Weighted clusters for the transverse-field Ising ferromagnet on a partly bond-decorated Shastry–Sutherland lattice, J = (−1, −0.5, −0.6), h = 1.5

Spins 1/2 with Pauli matrices X, Y, Z sit on the infinite Shastry–Sutherland lattice with an extra site on each bond of one kind. Its 2D cell has twelve sites (A1 to A4, B1 to B8), and B2(0,−1) is B2 shifted by (0,−1) cells. Each cell's 18 bonds form three symmetry classes:
class 1, J₁ = −1: A1–B2, A1–B5, A2–B1, A2–B3, A3–B7, A3–B8, A4–B4, A4–B6 (making three-site paths)
class 2, J₂ = −0.5: A1–B1, A1–B4, A2–B2(0,−1), A2–B7(−1,0), A3–B3, A3–B6, A4–B5(1,0), A4–B8(0,1) (making three-site paths)
class 3, J₃ = −0.6: A1–A3(−1,1), A2–A4 (original bonds, making dimers)
H = Σ J ZᵢZⱼ − h Σ Xᵢ counts each bond once, with h = 1.5. Bound the ground-state energy per site, e.

Bounds are rounded outwards (lower ones down, upper ones up), and a tiny safety margin can shift even round values. Unless stated otherwise, gaps and percentages come from the printed numbers.

Let z₁, z₂, z₃ be the means of ⟨ZZ⟩ over each class and x(A), x(B) those of ⟨X⟩ over each letter's sites. Then e = −(2/3)z₁ − (1/3)z₂ − 0.1 z₃ − 0.5 x(A) − x(B). A site's X term anticommutes with its half of its bonds, of norm 1.8 at an A site and 0.75 at a B site. Their squares add, so e ≥ −(1/3)√(1.5² + 1.8²) − (2/3)√(1.5² + 0.75²) ≥ −1.8991.

Any state bounds e from above. These repeat a unit along the given cell vectors, perhaps with commuting or disjoint gates on top, so that interval arithmetic can evaluate them on the infinite lattice.
optimized unit | repeated by | e ≤
twelve unentangled spins | (1,0) (0,1) | −1.6481
twelve spins with 18 commuting gates exp(−iθSᶻSᶻ), one a bond, in local axes | (1,0) (0,1) | −1.6702
one 12-site cluster | (1,0) (0,1) | −1.6700
one 12-site cluster joined by three 4-site gates | (1,0) (0,1) | −1.6745

For Anderson's cluster bound, spread one cell's total couplings, −8 for z₁, −4 for z₂, −1.2 for z₃, −6 for x(A) and −12 for x(B), over the matching terms in a cluster, to make an operator W. Averaged over its symmetry copies, ⟨W⟩ = 12e in the ground state, so e ≥ λ/12 for its lowest eigenvalue λ. The weights can be tuned, and other terms added with weights that cancel over equivalent places, since neither changes that average. These are four of 34 clusters tried with tuned weights, each the best trade-off of bound and simplicity in its size range, except III, picked as a weaker contrast:
I, A1 with three of its five neighbours and two further sites: A1, A3(−1,1), B2, B5, A2(0,1), A4(−1,0)
II, A1 with its five neighbours and two further sites: A1, A3(−1,1), B2, B5, B1, B4, A2, A4
III, a class-3 bond with four of its eight neighbours and four further sites: A1, A3(−1,1), B1, B4, B3(−1,1), B6(−1,1), A2, A4, A2(−1,1), A4(−1,1)
IV, A1 with its five neighbours and five further sites: A1, A3(−1,1), B2, B5, B1, B4, A2, A4, B3, B6, A3

The table has certified lower bounds on e, with the number of free weights in brackets. The gap is from a row's best bound to the best trial state's energy, relative to that energy's magnitude, 1.6745.
cluster | sites | bonds by class | equal weights | tuned weights | added pair terms | added three-site terms | gap | seconds
I | 6 | 2+2+1 | −1.7591 | −1.7141 (2) | −1.7102 (5) | −1.7099 (12) | 2.1% | 0.2
II | 8 | 4+2+2 | −1.7607 | −1.6996 (5) | −1.6964 (12) | −1.6964 (19) | 1.3% | 0.5
III | 10 | 4+4+3 | −1.7330 | −1.7325 (2) | −1.7324 (4) | none free | 3.5% | 0.5
IV | 11 | 6+4+2 | −1.7302 | −1.6946 (9) | −1.6896 (35) | not run | 0.90% | 3
On IV, tuned weights close 64% of the gap from −1.7302 and added pair terms 9.0%. The 8 sites of II beat the 10 of III by 0.036.

Number the sites of IV from 1 to 11. Each row's terms share its weight evenly.
for | terms | equal weight | mean in a ground state of that W | tuned weight
z₁ | 1–3, 1–4 | −8/3 | 0.451 | −3.1
z₁ | 5–7, 6–8 | −8/3 | 0.533 | −3.6
z₁ | 7–9, 8–10 | −8/3 | 0.517 | −1.3
z₂ | 1–5, 1–6 | −2 | 0.497 | −3.7
z₂ | 9–11, 10–11 | −2 | 0.442 | −0.3
z₃ | 1–2 | −0.6 | 0.326 | −0.7
z₃ | 7–8 | −0.6 | 0.538 | −0.5
x(A) | 1 | −1.2 | 0.617 | −3.5
x(A) | 2 | −1.2 | 0.941 | −0.2
x(A) | 7, 8 | −2.4 | 0.668 | −2.3
x(A) | 11 | −1.2 | 0.803 | 0
x(B) | 3, 4 | −4 | 0.888 | −2.7
x(B) | 5, 6 | −4 | 0.788 | −7.8
x(B) | 9, 10 | −4 | 0.806 | −1.5
Equal weights let x(A) be 0.617 on site 1 but 0.941 on the equivalent site 2. Tuning gives these two terms the weights −3.5 and −0.20, and both means become 0.713 in a mixture of the tuned W's lowest states. With these rounded weights, interval Cholesky factorization proves W ≥ −20.3353, so e ≥ −1.6947. The table's −1.6946 comes from a separate certificate, with the weights tuned to seven decimals.

That optimum still tells apart operators that the lattice makes equivalent. Added terms equalize the sets (a), (b) and (c) in turn, each the best of up to four tried, using four of the 26 further free weights.
set | added terms | mean just before its turn | weight
(a) | Z₂Z₃, Z₂Z₄ | 0.396 | 0.5
(a) | Z₆Z₇, Z₅Z₈ | 0.328 | −0.5
(a) | Z₇Z₁₀, Z₈Z₉ | 0.340 | 0
(b) | Z₃Z₄ | 0.353 | 1.1
(b) | Z₅Z₉, Z₆Z₁₀ | 0.276 | −1.1
(c) | Y₃Y₄ | −0.011 | 0.5
(c) | Y₅Y₉, Y₆Y₁₀ | −0.034 | −0.5
The 14 earlier weights are now −3.7, −3.4, −0.9, −3.8, −0.2, −1.1, −0.1, −4, −0.2, −1.8, 0, −0.9, −9.2, −1.9. With this rounding, W ≥ −20.2968, so e ≥ −1.6914, a gain of 0.0033. With unrounded weights, the three steps bring 42%, 36% and 22% of the gain. The table's −1.6896 comes from a separate certificate, with all 35 free weights tuned to seven decimals.

The best lower bound is the table's entry for IV with added pair terms, whose certificate isn't printed. So −1.6896 ≤ e ≤ −1.6745, which is 0.0264 to 0.0415 below the unentangled state's −1.6481. Quantum Monte Carlo on 768 sites at temperature 1/10 gives an uncertified −1.6760 ± 0.0005, 90% of the way from the lower bound to the upper.
uncertified mean | optimum of cluster IV | best trial state | difference × coefficient in e
z₁ | 0.4718 | 0.5066 | −0.0232
z₂ | 0.4042 | 0.4455 | −0.0138
z₃ | 0.4924 | 0.5615 | −0.0069
x(A) | 0.6974 | 0.6363 | 0.0306
x(B) | 0.8424 | 0.8140 | 0.0284
The last column adds up to 0.0151, which is cluster IV's gap.

Retuning cluster IV, without added terms, at other values of h gives these bounds, beside some of its uncertified means:
h | e ≥ | x(A) | x(B)
0 | −1.1001 | 0.00 | 0.00
0.5 | −1.1665 | 0.15 | 0.32
1 | −1.3620 | 0.36 | 0.60
2 | −2.1302 | 0.88 | 0.94
2.5 | −2.5993 | 0.93 | 0.97
3.5 | −3.5680 | 0.97 | 0.98
Used as a trial state at another h, the original ground state has energy e + (−(1/3)x(A) − (2/3)x(B))(h − 1.5), which can't be below that row's bound. Since e ≤ −1.6745, h = 2 gives (1/3)x(A) + (2/3)x(B) ≤ (−2.1302 + 1.6745)/(−0.5) ≤ 0.912 and h = 1 gives (1/3)x(A) + (2/3)x(B) ≥ (−1.3620 + 1.6745)/0.5 ≥ 0.625.